Ground state of 5 logarithmic charges on the half-line x > −6 beside 2 fixed charges

5 classical unit charges move on the half-line x > −6, with the pair energy −ln|x − x′|. Each also has the energy U(x) = (1/2)x − 2 ln|x + 6| − 5 ln|x|, from a uniform field, a charge 2 fixed at −6 and a charge 5 fixed at 0. Find the lowest energy E₀, and how many charges lie on each side of 0.

Bounds, including the cost of any other n, are rounded outwards (lower ones down, upper ones up). Gaps come from the printed bounds.

With the order fixed, and the number n of charges left of 0, every term is convex, so the energy lies above its tangent plane and a stationary point is that sector's minimum. Following Stieltjes, let y = Π(x − x_i). The force on x_i from the other mobile charges is y″/(2y′), and must equal U′ = 1/2 − 2/(x + 6) − 5/x. So (x² + 6x)y″ + (−x² + 8x + 60)y′ vanishes at all 5 zeros of y, and is a multiple of y. The leading power fixes the factor as −5x + λ, with λ still free.

Moving −5xy to the left leaves a tridiagonal eigenvalue problem for λ:
1 ↦ 5x
x ↦ 4x² + 8x + 60
x² ↦ 3x³ + 18x² + 132x
x³ ↦ 2x⁴ + 30x³ + 216x²
x⁴ ↦ x⁵ + 44x⁴ + 312x³
x⁵ ↦ 60x⁵ + 420x⁴
The leading minors of λ minus this matrix, by the three-term recursion, are
λ
λ² − 8λ − 300
λ³ − 26λ² − 684λ + 5400
λ⁴ − 56λ³ − 552λ² + 31104λ + 32400
λ⁵ − 100λ⁴ + 1288λ³ + 71616λ² − 909360λ − 4795200
λ⁶ − 160λ⁵ + 6868λ⁴ + 17856λ³ − 4974480λ² + 36702720λ + 274104000

The last has 6 real roots. Each gives a y with a different n, as isolating its zeros in interval arithmetic shows, so every sector is covered. Σx and E use the unrounded zeros.
λ | Σx | zeros | n | E, at least
−23.935 | 83.935 | 6.292, 10.445, 15.417, 21.652, 30.129 | 0 | −78.7940
−4.621 | 64.621 | −4.847, 8.176, 13.363, 19.696, 28.233 | 1 | −81.674305
15.074 | 44.926 | −5.19, −4.037, 10.732, 17.369, 26.052 | 2 | −80.3995
35.6 | 24.4 | −5.373, −4.526, −3.343, 14.271, 23.371 | 3 | −75.0849
57.334 | 2.666 | −5.491, −4.817, −3.912, −2.769, 19.655 | 4 | −65.6472
80.548 | −20.548 | −5.576, −5.017, −4.277, −3.37, −2.308 | 5 | −51.8272
Each sector attains its E, so −81.674305 ≤ E₀ ≤ −81.674304, with n = 1. Any other n costs at least 1.2 more. For n = 1, y ≈ x⁵ − 64.62x⁴ + 1361x³ − 8985x² − 22678x + 294500.

Cluster bounds, for comparison. Averaging over all subsets of m charges, E is 20/(m(m − 1)) times the mean energy of a subset in the weaker field tU, with t = (m − 1)/4. The same equation gives a subset's minimum. The last column is the gap per pair, relative to the unit coupling.
m | t | best positions | minimum | factor | lower bound | gap
2 | 1/4 | −4.824, 19.469 | −8.73739 | 10 | −87.374 | 57%
3 | 1/2 | −4.839, 11.737, 24.285 | −25.42220 | 10/3 | −84.741 | 31%
4 | 3/4 | −4.844, 9.348, 16.662, 26.713 | −49.76366 | 5/3 | −82.940 | 13%